50 particles with the Coulomb repulsion 1/r in a periodic 2D cell

50 identical classical particles lie in a periodic cell of area 50, which is a square. They and their images interact by v(r) = 1/r, in a uniform neutralizing background. Enclose e₀, the least value of the energy per particle e.

Bounds, including those on the frustration, are rounded outwards (lower ones down, upper ones up) after allowing for numerical error, which can move even a round value. Gaps come from the printed bounds.

The edges are 7.071, 7.071, and the wave exp(2πik·x) with indices (n₁ n₂) has k² = q/50, where q = n₁² + n₂². Take Ewald's split v = s + w with s = erfc(√π r)/r, and let a hat denote the Fourier transform. Then e = b + ½ Σ s(r) + ½ Σ m ŵ(k). The first sum is over a particle's partners and images, averaged over particles, and the second over k ≠ 0, with m = |Σ exp(2πik·x)|²/2500. The constant is b = [−ŝ(0) − w(0)]/2 = −2. Both sums are nonnegative, so e₀ ≥ −2.0001.

A Bravais lattice fits if its reciprocal basis has integer indices with determinant ±50. The best found are:
basis | q | first three r (partners) | ½ Σ s | ½ Σ m ŵ | e, at most
(5 −5) (3 7) | 50, 58 | 1 (2), 1.077 (2), 1.166 (2) | 0.021614 | 0.021614 | −1.95677
(4 6) (7 −2) | 52, 53 | 1.02 (2), 1.03 (2), 1.208 (2) | 0.022004 | 0.022004 | −1.95599
(5 −5) (6 4) | 50, 52 | 1 (2), 1.02 (2), 1.281 (2) | 0.02366 | 0.02366 | −1.95268
(1 7) (7 −1) | 50, 50 | 1 (4), 1.414 (4), 2 (4) | 0.024934 | 0.024934 | −1.95013
None of 304 numerical descents beats the first.

Following Delsarte and Yudin, move a function g(x) = Σ g_k cos(2πk·x)/50 from the first sum to the second. Both stay nonnegative if g lies below s summed over images and g_k ≥ −ŵ(k), and the bound rises by [g₀ − g(0)]/2. Linear programs find g, and Taylor bounds on boxes prove the inequality. Gaps are relative to the 0.0432 between b and the upper bound. Unused waves have g_k = 0, so their ½ Σ m ŵ is dropped, which is listed for the best trial on the same scale. The relaxed (dual) optimum can give an unused wave an impossible m ≤ −0.002, and the first with k² < 5.5 is named.
q up to | waves | lower bound | gap | dropped | violated | seconds
16 | 48 | −1.9976 | 95% | 50% | m(4 1) = −0.39 | 0.1
32 | 100 | −1.9853 | 66% | 50% | m(5 3) = −0.37 | 0.2
53 | 176 | −1.9807 | 55% | 22% | m(8 2) = −0.0061 | 0.5
109 | 348 | −1.96043 | 8.5% | under 0.1% | m(8 7) = −0.15 | 0.6
164 | 516 | −1.95981 | 7.0% | under 0.1% | m(12 5) = −0.066 | 1.2
250 | 792 | −1.95978 | 7.0% | under 0.1% | m(16 0) = −0.015 | 1.3
So −1.95978 ≤ e₀ ≤ −1.95677.

Some waves of the best certificate, with m averaged over those related by symmetry (uncertified; 0 means zero within the solvers' tolerance):
indices | number | q | k | ŵ | ŵ + g_k | m, relaxed | m, trial
(1 0) | 4 | 1 | 0.141 | 5.11 | 5.14 | 0 | 0
(1 1) | 4 | 2 | 0.200 | 3.08 | 3.10 | 0 | 0
(2 0) | 4 | 4 | 0.283 | 1.69 | 1.70 | 0 | 0
(6 1) | 8 | 37 | 0.860 | 0.0361 | 0.0148 | 0 | 0
(6 2) | 8 | 40 | 0.894 | 0.0279 | 0.00892 | 0 | 0
(5 4) | 8 | 41 | 0.906 | 0.0256 | 0.00714 | 0 | 0
(6 3) | 8 | 45 | 0.949 | 0.0183 | 0.0030 | 0 | 0
(7 0) | 4 | 49 | 0.990 | 0.0132 | 0.00021 | 0 | 0
(5 5) | 4 | 50 | 1.000 | 0.0122 | 0.00027 | 0 | 0.50
(7 1) | 8 | 50 | 1.000 | 0.0122 | 0 | 0.027 | 0
(6 4) | 8 | 52 | 1.020 | 0.0104 | 0 | 0.027 | 0
(7 2) | 8 | 53 | 1.030 | 0.00958 | 0 | 0.16 | 0
(7 3) | 8 | 58 | 1.077 | 0.00644 | 0 | 0.22 | 0.25
(6 5) | 8 | 61 | 1.105 | 0.00510 | 0 | 0.20 | 0
(8 0) | 4 | 64 | 1.131 | 0.00404 | 0 | 0.19 | 0
(7 4) | 8 | 65 | 1.140 | 0.00374 | 0.00049 | 0 | 0
(8 1) | 8 | 65 | 1.140 | 0.00374 | 0 | 0.038 | 0
(8 2) | 8 | 68 | 1.166 | 0.00297 | 0.00054 | 0 | 0.25
(6 6) | 4 | 72 | 1.200 | 0.00219 | 0.0012 | 0 | 0
(8 3) | 8 | 73 | 1.208 | 0.00203 | 0.0013 | 0 | 0
Over all waves, and from unrounded values, the trial's ½ Σ (ŵ + g_k) m is 34% of the gap, with 18% from (8 2), and its pairs' s − g is the rest.

The infinite triangular crystal has e = −1.960516. This cell provably frustrates it, by between 0.00073 and 0.0038 per particle.